Deep tunnelling of CD₃ in propionitrile

The CD₃ group of propionitrile (SMILES CCC#N) turns about its C–C bond. In cm⁻¹, on 2π-periodic functions,

H = −3.2 d²/dφ² + V, V = 1097(1 − cos 3φ)/2 + 8(1 − cos 6φ)/2.

V was fitted to MP2/def2-TZVPP energies along a relaxed scan, and F = 3.2 comes from the reduced moment of inertia; the rounded numbers define H.

The ground state, of energy E₀, has period 2π/3. The lowest level whose state gains a phase exp(2πi/3) over that angle lies higher by δ. Bound δ without subtracting two energies. All claims are about this model, not about experiment.

Bounds on E₀, δ and the integrals M and R are rounded outwards (lower ones down, upper ones up), but the tabulated q± and ψ± to the nearest. Ratios, percentages and bounds on δ come from the printed numbers.

Put θ = 3φ, let ψ be the ground state, and write M = ∫ψ² dθ and R = ∫ψ⁻² dθ over one period. Write the other state as fψ, with f(θ + 2π) = exp(2πi/3)f(θ). Then δ = min 28.8∫ψ²|f′|²/∫ψ²|f|². Over any period f changes by √3|f|, so by Cauchy–Schwarz 3|f|² ≤ R∫ψ²|f′|², and δ ≥ 86.4/(MR). Since 4·8 < 1097, V rises all the way from θ = 0 to π, and ψ falls. Now try f = 1 + (exp(2πi/3) − 1)t, with t(θ) = R⁻¹∫₀^θ ψ⁻². It has |f|² = 1 − 3t(1 − t), and ψ²t ≤ θ/R up to π, so ∫ψ²|f|² ≥ M − 3π²/R and δ ≤ 86.4/(MR − 3π²).

A rough E₀ is enough. With c = cos θ, exp(3c) has local energy 297.3 − 462.1c + 251.2c² ≥ 84.7, which is Barta's lower bound. The state cos^12(θ/2) has ⟨c⟩ = 12/13 and energy 28.8·12²/92 + 1097/26 + 8·25/(13·14) ≈ 45.08 + 42.19 + 1.10. So 84.7 ≤ E₀ ≤ 88.4.

Start at the barrier top with ψ = 1, ψ′ = 0, and follow ψ″ = qψ, q = (V − E₀)/28.8, into the well. By Sturm's comparison a larger q makes ψ larger. On 4 steps of 45°, use q₊ = (max V − 84.7)/28.8 or q₋ = (min V − 88.4)/28.8, with values of ψ± at each step's end:

θ | V | q₋ | q₊ | ψ₋ | ψ₊
180° to 135° | 1097.0 to 940.3 | 29.58 | 35.15 | 35.8 | 52.6
135° to 90° | 940.3 to 556.5 | 16.25 | 29.71 | 998 | 3970
90° to 45° | 556.5 to 164.7 | 2.648 | 16.38 | 6020 | 112000
45° to 0° | 164.7 to 0.0 | −3.069 | 2.776 | held | 689000

The first entries are cosh(5.439π/4) and cosh(5.929π/4). ψ₋ is held constant from the step on which it would turn down, since the true ψ keeps rising. Integrating exactly, M ≤ 2∫ψ₊² ≤ 2.40×10¹¹ and R ≤ 2∫ψ₋⁻² ≤ 0.368, which already proves δ ≥ 9.78×10⁻¹⁰ cm⁻¹. The table refines the steps, and its starred rows use 88.173 ≤ E₀ ≤ 88.175, from 13 plane waves and a Schur complement.

steps | M | R | δ | upper/lower | time
4 | [7.55×10⁷, 2.40×10¹¹] | [0.337, 0.368] | [9.78×10⁻¹⁰, 3.40×10⁻⁶] | 3500 | 2 ms
20 | [3.23×10⁹, 1.69×10¹⁰] | [0.3376, 0.3398] | [1.50×10⁻⁸, 7.93×10⁻⁸] | 5.3 | 3 ms
100 | [6.12×10⁹, 9.19×10⁹] | [0.33787, 0.33875] | [2.77×10⁻⁸, 4.18×10⁻⁸] | 1.51 | 10 ms
500 | [6.93×10⁹, 8.12×10⁹] | [0.33795, 0.33864] | [3.14×10⁻⁸, 3.69×10⁻⁸] | 1.18 | 30 ms
2500 | [7.10×10⁹, 7.92×10⁹] | [0.33797, 0.33862] | [3.22×10⁻⁸, 3.61×10⁻⁸] | 1.12 | 200 ms
2500* | [7.150×10⁹, 7.241×10⁹] | [0.3385636, 0.3385737] | [3.524×10⁻⁸, 3.570×10⁻⁸] | 1.013 | 200 ms
20000* | [7.189×10⁹, 7.201×10⁹] | [0.3385678, 0.3385694] | [3.5438×10⁻⁸, 3.5498×10⁻⁸] | 1.0017 | 1.5 s

At 2500 steps the rough E₀ accounts for 89% of ln(upper/lower). In the end E₀ is known to 0.002 cm⁻¹ and δ to 6.0×10⁻¹¹, or 0.17% of itself; subtraction would need both levels to 13 digits (uncertified, it gives 3.5468×10⁻⁸). Half a tunnelling period of the CD₃ group in propionitrile is about 0.00047 s. Mathieu's deep-well formula 172.8·√(2/π)·s^(3/4)·exp(−4√s), with s = 1097/28.8 ≈ 38.0903 and the term 8(1 − cos 6φ)/2 ignored, gives 4.02×10⁻⁸, or 1.13 times the lower bound.

Gaps and ratios use the printed bounds unless stated. Intermediate decimals and uncertified values are each rounded from full precision. The final bounds are the row with 20000 steps, and the worked staircase is the first row.